3 + 12 unequal charges on the sphere S² with the logarithmic repulsion −ln r

15 classical particles lie on the unit sphere in ℝ³: 3 of kind A with charge q = 1 and 12 of kind B with charge q = 3. A pair at chord distance r has the energy qq′ times −ln r. Enclose the lowest total energy E₀.

Bounds are rounded outwards (lower ones down, upper ones up). Unless stated otherwise, gaps come from the printed bounds.

With t = x·y = 1 − r²/2, two unit charges have f(t) = −½ ln(2 − 2t). The zonal polynomials of S² are P₁ = t, P₂ = (3t² − 1)/2, P₃ = (5t³ − 3t)/2, P₄ = (35t⁴ − 30t² + 3)/8, … By the addition theorem, Σ_ij z_i z_j P_k(t_ij) ≥ 0 for any weights z.

First take z = q. Then any h = Σ c_k P_k ≤ f with c₁, c₂, … ≥ 0 gives E₀ ≥ [1521c₀ − 111h(1)]/2, as Σq = 39 and Σq² = 111. That is the Delsarte–Yudin problem for M = 507/37 ≈ 13.703 equal particles. If their low multipoles vanished, a particle's partners would have Σ t^j = M⟨t^j⟩ − 1, with the uniform average ⟨t^j⟩, that is −1, 3.5676, −1, 1.7405, −1, 0.9575, … The best h of degree m touches f at the nodes t of their Gauss or Radau rule, with weights w, and proves 55.5 Σ w f. The table uses the unrounded t and w.
m | t (w) | f(t) | lower bound
1 | −0.079 (12.7) | −0.3845 | −271.1
2 | −1 (3.11), 0.219 (9.6) | −0.6931, −0.2227 | −238.2
3 | −0.628 (6.06), 0.422 (6.65) | −0.5902, −0.07285 | −225.26
4 | −1 (1.26), −0.405 (6), 0.494 (5.44) | −0.6931, −0.5167, −0.006355 | −222.34
5 | −0.866 (2.4), −0.286 (5.26), 0.514 (5.03) | −0.6585, −0.4725, 0.01466 | −221.814

A single h touches f at the same t for all pairs, whatever their charges. Instead give pairs of the kinds a and b their own h_ab = c_ab + Σ G_k[a, b] P_k ≤ f. If the matrices G_k are positive semidefinite, each multipole term T_k = ½ Σ_ij q_i q_j G_k[a_i, a_j] P_k(t_ij) is nonnegative, and E is a constant plus Σ_pairs qq′(f − h_ab) + Σ T_k. A certificate of degree 4, checked in interval arithmetic, is
h_AA = −0.23281 + 0.6795 P₁ + 0.3062 P₂ + 0.1598 P₃ + 0.0715 P₄
h_AB = −0.23164 + 0.6532 P₁ + 0.2712 P₂ + 0.1199 P₃ + 0.0403 P₄
h_BB = −0.23825 + 0.628 P₁ + 0.2403 P₂ + 0.09 P₃ + 0.0228 P₄
The G_k pass an exact positivity test, with determinants 5.6×10⁻⁵, 3.0×10⁻⁵, 6.0×10⁻⁶, 6.1×10⁻⁶. The constant is qq′c_ab for each pair, less ½q² Σ_k G_k[a, a] for each particle:
E₀ ≥ 3 × (−0.23281) + 108 × (−0.23164) + 594 × (−0.23825) − 1.5 × 1.217 − 54 × 0.9811 = −222.04095.

Semidefinite programs give the best certificates. The middle columns are the dual optimum's nearest shell with at least 0.05 partners, as t (partners), and are uncertified.
degree | A around A | A around B | B around B | lower bound | seconds
1 | 0.023 (2) | −0.031 (3) | −0.088 (11) | −271.0 | 0.07
2 | 0.366 (2) | 0.289 (2.21) | 0.205 (8.34) | −238.0 | 0.1
4 | 0.727 (2) | 0.608 (1.06) | 0.466 (4.91) | −222.009 | 0.2
5 | 0.807 (1.91) | 0.652 (0.83) | 0.481 (4.69) | −221.335 | 0.2
6 | 0.816 (1.2) | 0.658 (0.91) | 0.479 (4.66) | −221.326 | 0.3
10 | 0.8 (0.34) | 0.672 (0.98) | 0.482 (4.48) | −221.246 | 0.5
18 | 0.801 (0.4) | 0.672 (0.97) | 0.482 (4.49) | −221.246 | 1.0

The best of 800 numerical descents (point group Cs) has its nearest pairs in these ranges (up to four in a row).
pairs | t (partners) | energy of all such pairs
A around A | 0.78 (1.33), 0.34 (0.67) | 0.6896
A around B | 0.73 to 0.66 (0.75), 0.19 (0.17), 0.13 to 0.1 (0.33), 0.03 to 0.02 (0.25) | −30.8435
B around B | 0.55 to 0.42 (4.33), 0.32 (0.33), 0.08 (0.33), −0.29 to −0.52 (4.17) | −190.9240
So −221.246 ≤ E₀ ≤ −221.077. Relative to the correlation energy (the 84.91 saved over random positions), the gap is 0.87% with a single h of degree 5, and with matrices 59% at degree 1, 20% at 2, 1.1% at 4, 0.30% at 5, 0.29% at 6, 0.20% at 10 and 0.20% at 18.

From unrounded values, the last gap comes from f − h on BB pairs (26%), T₅ (19%), f − h on AB pairs (14%), T₁₀ (9%) and other terms, each no larger (32% in all). In the degree-18 certificate, the top eigenvectors of G₁, G₂, …, times the charges, weight a B 2.86, 2.58, 2.15, 1.66, 0.98, 0.15, −0.4 times as much as an A, against the charge ratio 3.